The order of the low levels of Li₂⁴⁺ beside two charges −1 (square, R = 0.8 bohr)

Two electrons move in the continuum around fixed point charges: Li(1), Li(2), X(1) and X(2) go round a square of side R, where R = 0.8. In atomic units Ĥ = h₁ + h₂ + 1/r₁₂, with h = −∇²/2 − 3/r_Li(1) − 3/r_Li(2) + 1/r_X(1) + 1/r_X(2). Energies omit the Coulomb energy among the centres, −2·3/0.8 + 1/0.8 + 9/0.8 − 2·3/1.1314 ≈ −0.303. The point group is C2v, with Li(1) at (0, 0.40, 0.20), Li(2) at (0, −0.40, 0.20), X(1) at (0, −0.40, −0.60) and X(2) at (0, 0.40, −0.60). Levels are numbered 1¹A₁, 2¹A₁, … in each sector. How much of their order can be proved?

Bounds are rounded outwards (lower ones down, upper ones up). Gaps come from the printed numbers.

The states of h below −0.376 are counted by the eigenvalues above 1 of its Birman–Schwinger kernel. Expanding that in 2024 Sturmians, with a bound on the rest, shows that eigenvalue number 32 is at most 0.983, so there are only 31: 13×a₁ + 8×b₂ + 7×b₁ + 3×a₂. Gaussian orbitals |i⟩ approximate those, and 3×a₁ + b₁ + a₂ + 2×b₂ more allow for correlation. Bounds on their residuals prove h ≥ Σ eᵢ|i⟩⟨i| − 0.376(1 − P), where P projects on all 38. These are the main ones used below, with their radius about the centre of |charge|, their mean inverse distance from each kind of centre (which shows where they sit) and their e:

orbital | √⟨r²⟩ | ⟨1/r_Li(1)⟩ | ⟨1/r_X(1)⟩ | e
1a₁ | 0.630 | 2.30 | 1.03 | −7.025
1b₂ | 0.820 | 2.13 | 0.96 | −4.247
1b₁ | 1.36 | 0.95 | 0.71 | −2.161
2a₁ | 1.64 | 0.89 | 0.60 | −2.132
3a₁ | 1.8 | 0.74 | 0.70 | −1.567
2b₂ | 2.4 | 0.63 | 0.45 | −1.300
4a₁ | 2.4 | 0.55 | 0.48 | −1.018
1a₂ | 2.5 | 0.52 | 0.45 | −0.995
5a₁ | 3.5 | 0.43 | 0.33 | −0.952
2b₁ | 3.2 | 0.44 | 0.37 | −0.948

Without repulsion a configuration has its bare energy, the sum of its e. A state with an electron outside P is only known to lie above −7.025 − 0.376 = −7.401, a ceiling on every bound from these orbitals. Bazley's projection restores part of the repulsion: by Cauchy–Schwarz, 1/r₁₂ is at least the operator that is (Q r₁₂ Q)⁻¹ on a set Q of configurations and 0 elsewhere, so that replacement lowers every level. Here Q holds all 1444 products, and the true Ĥ in the same space gives upper bounds (17 s). Each gap is relative to the level's distance below the one-electron ion at −7.005.

level | leading configuration (uncertified) | its bare energy | lower | upper | gap
1¹A₁ | (1a₁)² 98% | −7.025 − 7.025 = −14.050 | −12.485 | −12.337 | 2.8%
1³B₂ | 1a₁ 1b₂ over 99% | −7.025 − 4.247 = −11.272 | −10.239 | −10.177 | 2.0%
1¹B₂ | 1a₁ 1b₂ 95% | −7.025 − 4.247 = −11.272 | −9.597 | −9.391 | 8.6%
1³A₁ | 1a₁ 2a₁ 94% | −7.025 − 2.132 = −9.157 | −8.442 | −8.401 | 2.9%
1³B₁ | 1a₁ 1b₁ 96% | −7.025 − 2.161 = −9.186 | −8.391 | −8.349 | 3.1%
2¹A₁ | 1a₁ 2a₁ 89% | −7.025 − 2.132 = −9.157 | −8.366 | −8.302 | 4.9%
1¹B₁ | 1a₁ 1b₁ 91% | −7.025 − 2.161 = −9.186 | −8.312 | −8.242 | 5.7%
2³A₁ | 1a₁ 3a₁ 90% | −7.025 − 1.567 = −8.592 | −7.977 | −7.938 | 4.2%
3¹A₁ | 1a₁ 3a₁ 85% | −7.025 − 1.567 = −8.592 | −7.940 | −7.891 | 5.5%
2³B₂ | 1a₁ 2b₂ 92% | −7.025 − 1.300 = −8.325 | −7.842 | −7.807 | 4.4%
2¹B₂ | 1a₁ 2b₂ 84% | −7.025 − 1.300 = −8.325 | −7.808 | −7.753 | 7.4%
3³A₁ | 1a₁ 5a₁ 82% | −7.025 − 0.952 = −7.977 | −7.621 | −7.584 | 6.4%
4¹A₁ | 1a₁ 5a₁ 46% | −7.025 − 0.952 = −7.977 | −7.604 | −7.560 | 7.9%
2³B₁ | 1a₁ 2b₁ 80% | −7.025 − 0.948 = −7.973 | −7.596 | −7.560 | 6.5%
5¹A₁ | 1a₁ 4a₁ 49% | −7.025 − 1.018 = −8.043 | −7.595 | −7.554 | 7.5%
4³A₁ | 1a₁ 4a₁ 81% | −7.025 − 1.018 = −8.043 | −7.592 | −7.555 | 6.7%
1³A₂ | 1a₁ 1a₂ 84% | −7.025 − 0.995 = −8.020 | −7.585 | −7.550 | 6.4%
1¹A₂ | 1a₁ 1a₂ 83% | −7.025 − 0.995 = −8.020 | −7.584 | −7.548 | 6.6%
2¹B₁ | 1a₁ 2b₁ 72% | −7.025 − 0.948 = −7.973 | −7.580 | −7.534 | 8.7%

The same calculation puts every other level at −7.529 or above, so exactly 10·1 + 9·3 = 37 states lie lower, counting each level's spin and spatial degeneracy. The proved order is 1¹A₁ < 1³B₂ < 1¹B₂ < 1³A₁ < {1³B₁, 2¹A₁, 1¹B₁} < {2³A₁, 3¹A₁} < {2³B₂, 2¹B₂} < {3³A₁, 4¹A₁, 2³B₁, 5¹A₁, 4³A₁, 1³A₂, 1¹A₂, 2¹B₁}, with chains of overlapping enclosures in braces. Within braces, 1³B₁ lies below 1¹B₁; 3³A₁ lies below 2¹B₁. Repulsion puts 1³A₁ below 1¹B₁, although 1a₁ 2a₁ starts 0.029 above 1a₁ 1b₁.

Separate Temple–Lehmann bounds with correlated Gaussians narrow 1¹A₁ to [−12.3463607, −12.3463405], 1³B₂ to [−10.1800485, −10.1799892], 1¹B₂ to [−9.415016, −9.414883], 2¹A₁ to [−8.3155, −8.3116] and 3¹A₁ to [−7.913, −7.899]. That sharpens the order to 1¹A₁ < 1³B₂ < 1¹B₂ < 1³A₁ < 1³B₁ < {2¹A₁, 1¹B₁} < 2³A₁ < 3¹A₁ < {2³B₂, 2¹B₂} < {3³A₁, 4¹A₁, 2³B₁, 5¹A₁, 4³A₁, 1³A₂, 1¹A₂, 2¹B₁}. Within braces, 3³A₁ lies below 2¹B₁.

Where one configuration makes up at least half of both a triplet and a singlet of the same symmetry, the best of these enclosures test Hund's rule. The means are those of the pure configuration in each spin:

configuration | levels | ⟨r₁₂⟩ | ⟨1/r₁₂⟩ | singlet − triplet | lower level
1a₁ 1b₂ | 1³B₂, 1¹B₂ | 1.07, 0.691 | 1.08, 2.00 | [0.7649732, 0.7651655] | triplet
1a₁ 2a₁ | 1³A₁, 2¹A₁ | 1.51, 1.44 | 0.786, 0.945 | [0.0855, 0.1304] | triplet
1a₁ 1b₁ | 1³B₁, 1¹B₁ | 1.38, 1.26 | 0.865, 1.04 | [0.037, 0.149] | triplet
1a₁ 3a₁ | 2³A₁, 3¹A₁ | 1.80, 1.76 | 0.674, 0.766 | [0.025, 0.078] | triplet
1a₁ 2b₂ | 2³B₂, 2¹B₂ | 2.25, 2.25 | 0.535, 0.598 | [−0.001, 0.089] | undecided
1a₁ 2b₁ | 2³B₁, 2¹B₁ | 2.96, 2.94 | 0.427, 0.463 | [−0.020, 0.062] | undecided
1a₁ 1a₂ | 1³A₂, 1¹A₂ | 2.36, 2.36 | 0.509, 0.520 | [−0.034, 0.037] | undecided